Free energy of the Potts lattice gas on the Shastry–Sutherland lattice

The infinite Shastry–Sutherland lattice has sites A, B, C and D in each cell (x,y). The bonds are A–B, A–B(−1,0), A–C, A–C(0,−1), A–D(−1,−1), B–C, B–D, B–D(0,−1), C–D, C–D(−1,0) and their translates, where a bare letter means cell 0. Each site is empty (0, with n = 0) or holds a particle a, b or c (n = 1). sᵢⱼ is 1 for two particles of the same species and otherwise 0. The Boltzmann weight has a factor (1/4)^sᵢⱼ for each bond. Z sums these weights on a box of N sites with free boundaries. Bound p = lim (ln Z)/N, which is −βf per site.

Bounds are rounded outwards (lower ones down, upper ones up). Gaps and percentages come from the printed numbers.

Give the states 0, a, b, c independent probabilities (1/2, 1/6, 1/6, 1/6) on every site. By Gibbs–Bogoliubov, p is at least any state's entropy plus its mean log weight, here 1.2425 + (5/24) ln(1/4), so p ≥ 0.9536.

Order the sites by y, then x, then letter, and write the weight as a product of one factor W per site, which depends on that site and on a few earlier ones, its shield. Summing over the last site turns its W into a number R(shield), and so on backwards, so each site multiplies Z by between min R and max R. Moving a positive factor from some sites in one W to their translates in another leaves p unchanged, and can make R more even. Each site is numbered 0, and its shield 1, 2, … is the first k of its list, but always includes those before the semicolon, with which it interacts.
A: B(−1,0), C(0,−1), D(−1,−1); D(−1,0), D(0,−1), C(1,−1)
B: A, D(0,−1); D(−1,0), C(1,−1), D(1,−1), C(2,−1)
C: B, A, D(−1,0); D(1,−1), D(−2,0), C(1,−1)
D: C, B; D(1,−1), D(−1,0), C(1,−1), D(0,−1)
Shield states are listed up to permuting the species.

With nothing moved, only the sites that interact with site 0 matter.
A: W = (1/4)^(s₀₁ + s₀₂ + s₀₃), so R(000) = 4, R(00a) = R(0a0) = R(a00) = 13/4, R(0aa) = R(a0a) = R(aa0) = 49/16, R(0ab) = R(a0b) = R(ab0) = 5/2, R(aaa) = 193/64, R(aab) = R(aba) = R(abb) = 37/16, R(abc) = 1 + 3×1/4 = 7/4.
B: W = (1/4)^(s₀₁ + s₀₂), so R(00) = 4, R(0a) = R(a0) = 3 + 1/4 = 13/4, R(aa) = 3 + 1/16 = 49/16, R(ab) = 2 + 2×1/4 = 5/2.
C: W = (1/4)^(s₀₁ + s₀₂ + s₀₃), so R(000) = 4, R(00a) = R(0a0) = R(a00) = 13/4, R(0aa) = R(a0a) = R(aa0) = 49/16, R(0ab) = R(a0b) = R(ab0) = 5/2, R(aaa) = 193/64, R(aab) = R(aba) = R(abb) = 37/16, R(abc) = 1 + 3×1/4 = 7/4.
D: W = (1/4)^(s₀₁ + s₀₂), so R(00) = 4, R(0a) = R(a0) = 3 + 1/4 = 13/4, R(aa) = 3 + 1/16 = 49/16, R(ab) = 2 + 2×1/4 = 5/2.
Hence 7/4 × 5/2 × 7/4 × 5/2 ≤ e^(4p) ≤ 4 × 4 × 4 × 4, and 0.737 ≤ p ≤ 1.387.

At k = 2, move factors from 1 of A to 0 of B; 2 of C to 0 of A; 1 of C to 0 of B; 3 of C to 0 of D; 2 of D to 0 of B; 2,3 of A to 0,3 of C and 1,2 of C to 0,1 of B.
A: W = (1/4)^(s₀₁ + s₀₂ + s₀₃) · (5/4)^(−n₀ + n₁ − s₂₃) · (4/3)^(n₂n₃), so R(000) = 17/5, R(00a) = R(0a0) = 14/5, R(0aa) = 212/75, R(0ab) = 44/15, R(a00) = 5/4 + 1/4 + 2 = 7/2, R(a0a) = R(aa0) = 53/16, R(a0b) = R(ab0) = 11/4, R(aaa) = 209/60, R(aab) = R(aba) = 41/12, R(abb) = 41/15, R(abc) = 5/3 + 3×1/3 = 8/3.
B: W = (1/4)^(s₀₁ + s₀₂) · (4/5)^(2n₀ − s₀₁) · (3/4)^n₀, so R(00) = 1 + 3×12/25 = 61/25, R(0a) = 1 + 3/25 + 2×12/25 = 52/25, R(a0) = 1 + 3/20 + 2×12/25 = 211/100, R(aa) = 1 + 3/80 + 2×12/25 = 799/400, R(ab) = 1 + 3/20 + 3/25 + 12/25 = 7/4.
C: W = (1/4)^(s₀₁ + s₀₂ + s₀₃) · (5/4)^(n₂ + s₀₃ − s₁₂) · (4/3)^(−n₀n₃ + n₁) · (3/2)^n₃, so R(000) = 4 = 4.000, R(00a) = 4.102, R(0a0) = R(aab) = 4.063, R(0aa) = 4.797, R(0ab) = 4.072, R(a00) = 4.333, R(a0a) = 2.000 + 0.117 + 2×1.500 = 5.117, R(a0b) = 4.344, R(aa0) = 4.083, R(aaa) = 5.029, R(ab0) = 4.167, R(aba) = R(abb) = 4.990, R(abc) = 4.023.
D: W = (1/4)^(s₀₁ + s₀₂) · (2/3)^n₀ · (5/4)^n₂, so R(00) = 1 + 3×2/3 = 3, R(0a) = 5/4 + 5/24 + 2×5/6 = 25/8, R(a0) = R(ab) = 1 + 1/6 + 2×2/3 = 5/2, R(aa) = 5/4 + 5/96 + 2×5/6 = 95/32.
Hence, rounding outwards, 8/3 × 7/4 × 4.000 × 5/2 ≤ e^(4p) ≤ 7/2 × 61/25 × 5.118 × 25/8, and 0.960 ≤ p ≤ 1.230.

Next, arbitrary moved factors are optimized for each side separately, the lower one by a local search. The upper bound is then the Markov entropy decomposition, which replaces the entropy per site by that of a site given its shield. Gaps are relative to Δ = p − 0.7365, the gain over uniformly random states, which is 0.335 at the midpoint of the best bounds.
k | shield states | p ≥ | p ≤ | gap/Δ | time
2 | 40 | 1.046 | 1.118 | 21% | 0.2 s
3 | 60 | 1.053 | 1.107 | 16% | 0.2 s
4 | 204 | 1.061 | 1.087 | 7.8% | 0.2 s
5 | 748 | 1.0660 | 1.0754 | 2.8% | 0.9 s
6 | 2,860 | 1.0703 | 1.0729 | 0.78% | 7 s

The Bethe approximation, 1.0821, lies 2.7% of Δ above the best upper bound. At k = 4, the upper bound is 1.387 with nothing moved, 1.203 with one-site factors, 1.090 with pairs and 1.087 with triples, as with all factors.

The local distribution that attains the k = 6 upper bound has, uncertified, ⟨sᵢⱼ⟩ = 0.037 and ⟨nᵢ⟩ = 0.559, against 0.083 and 0.500 in the product state. With an added weight w^(nᵢ) for each site, w = 5/6 gives p ≤ 0.9738 and w = 6/5 gives p ≤ 1.1777. As p is convex in ln w, with slope ⟨nᵢ⟩, chords to p ≥ 1.0703 prove 0.529 ≤ ⟨nᵢ⟩ ≤ 0.590, averaged over sites.